Rabi model with a Kerr term: which of two sectors lies lower

A doublet (σz = ±1, σ₊ = σ₋† = |↑⟩⟨↓|) couples to an untruncated oscillator a. In units of a's quantum,
H = a†a + 0.1σz + 0.25a†²a² + 0.8(a + a†)(σ₊ + σ₋).
E₁ is the lowest energy among the states that H connects to |0,↓⟩ (no quanta), and E₂ the same for |0,↑⟩. Enclose E₂ − E₁.

Bounds, which may include a small safety margin, are rounded outwards (lower ones down, upper ones up), and pivots are rounded down. Gaps come from the printed numbers.

First sector. aσ₊ annihilates |0,↓⟩, and a†σ₊ and a†σ₋ alternately generate |0,↓⟩, |1,↑⟩, |2,↓⟩, |3,↑⟩, |4,↓⟩, …. In this chain d(n) = ⟨n|H|n⟩ and β(n) = ⟨n−1|H|n⟩², counting sites from 0.
|2j,↓⟩: d(2j) = 2j − 0.1 + 0.25(2j)(2j−1) = j² + 1.5j − 0.1, β(2j) = 0.64(2j).
|2j+1,↑⟩: d(2j+1) = (2j+1) + 0.1 + 0.25(2j+1)(2j) = j² + 2.5j + 1.1, β(2j+1) = 0.64(2j+1).
Thus d = −0.1, 1.1, 2.4, 4.6, 6.9, 10.1, 13.4, 17.6, … and β = 0, 0.64, 1.28, 1.92, 2.56, 3.2, 3.84, 4.48, ….

Second sector. aσ₋ annihilates |0,↑⟩, and a†σ₋ and a†σ₊ alternately generate |0,↑⟩, |1,↓⟩, |2,↑⟩, |3,↓⟩, |4,↑⟩, ….
|2j,↑⟩: d(2j) = 2j + 0.1 + 0.25(2j)(2j−1) = j² + 1.5j + 0.1, β(2j) = 0.64(2j).
|2j+1,↓⟩: d(2j+1) = (2j+1) − 0.1 + 0.25(2j+1)(2j) = j² + 2.5j + 0.9, β(2j+1) = 0.64(2j+1).
Thus d = 0.1, 0.9, 2.6, 4.4, 7.1, 9.9, 13.6, 17.4, … and β = 0, 0.64, 1.28, 1.92, 2.56, 3.2, 3.84, 4.48, ….

In the first sector, ψ = (50, −32, 14, −4, 1) has Σψ² = 3737 and Σdψ² = −250 + 1126.4 + 470.4 + 73.6 + 6.9 = 1427.3, and the links subtract 2(1600√0.64 + 448√1.28 + 56√1.92 + 4√2.56) ≥ 3741.7, so ⟨H⟩ ≤ (1427.3 − 3741.7)/3737 ≤ −0.619. For any weight q > 0, a link can lower the energy by at most qψ(n)² + (β/q)ψ(n−1)², by a completed square. So H ≥ diag R, with R(n) = d(n) − q(n) − β(n+1)/q(n+1) and q(0) = 0. In the second sector, q(2j) = 1.25(2j) and q(2j+1) = 1.25(2j+1) give
R(2j) = j² + 1.5j + 0.1 − 1.25(2j) − 0.512 = j² − j − 0.412,
R(2j+1) = j² + 2.5j + 0.9 − 1.25(2j+1) − 0.512 = j² − 0.862.
Beyond site 4, R(n) ≥ R(5) = 3.138 ≥ x = −0.553, so there the pivots of H − x, eliminated inwards by p(n) = d(n) − x − β(n+1)/p(n+1), are at least q(n). From q(5) = 6.25, rounding down:
p(4): 7.653 − 3.2/6.25 → 7.141
p(3): 4.953 − 2.56/7.141 → 4.594
p(2): 3.153 − 1.92/4.594 → 2.735
p(1): 1.453 − 1.28/2.735 → 0.984
p(0): 0.653 − 0.64/0.984 → 0.002
All are positive, so E₂ ≥ −0.553 > −0.619 ≥ E₁.

Conversely, for E₂, ψ = (50, −41, 17, −5, 1) has Σψ² = 4496 and Σdψ² = 250 + 1512.9 + 751.4 + 110 + 7.1 = 2631.4, and the links subtract 2(2050√0.64 + 697√1.28 + 85√1.92 + 5√2.56) ≥ 5108.6, so ⟨H⟩ ≤ (2631.4 − 5108.6)/4496 ≤ −0.55. For E₁, q(2j) = 1.6(2j) and q(2j+1) = 1.6(2j+1) give
R(2j) = j² + 1.5j − 0.1 − 1.6(2j) − 0.4 = j² − 1.7j − 0.5,
R(2j+1) = j² + 2.5j + 1.1 − 1.6(2j+1) − 0.4 = j² − 0.7j − 0.9.
Beyond site 4, R(n) ≥ R(5) = 1.7 ≥ x = −0.621, and from q(5) = 8:
p(4): 7.521 − 3.2/8 → 7.121
p(3): 5.221 − 2.56/7.121 → 4.861
p(2): 3.021 − 1.92/4.861 → 2.626
p(1): 1.721 − 1.28/2.626 → 1.233
p(0): 0.521 − 0.64/1.233 → 0.001
Hence 0.066 ≤ E₂ − E₁ ≤ −0.55 + 0.621 = 0.071.

With more digits, and the two gaps' sum relative to the splitting of about 0.0684:
last site kept | E₁ | E₂ | both gaps/splitting | decided | time
1 | [−1.20, −0.49] | [−0.57, −0.39] | 13 | no | 7 ms
2 | [−0.620, −0.601] | [−0.558, −0.528] | 0.72 | yes | 6 ms
3 | [−0.6198, −0.6181] | [−0.5521, −0.5492] | 0.067 | yes | 6 ms
4 | [−0.619550, −0.619469] | [−0.55118, −0.55103] | 0.0034 | yes | 7 ms
5 | [−0.6195310, −0.6195285] | [−0.5511194, −0.5511150] | 1.0e-4 | yes | 6 ms
So 0.0684091 ≤ E₂ − E₁ ≤ 0.0684160 from the last row, against 0.2 without the coupling. The last row's upper states have ⟨a†a⟩ ≈ 0.397 and ⟨σz⟩ ≈ −0.432, against ⟨a†a⟩ ≈ 0.516 and ⟨σz⟩ ≈ 0.247 (uncertified).

With the couplings scaled by λ:
λ | E₂ − E₁
0.25 | [0.184, 0.185]
0.5 | [0.146, 0.147]
0.75 | [0.104, 0.105]
1 | [0.0684, 0.0685]
1.25 | [0.0416, 0.0417]
1.5 | [0.0238, 0.0239]
2 | [0.00628, 0.00629]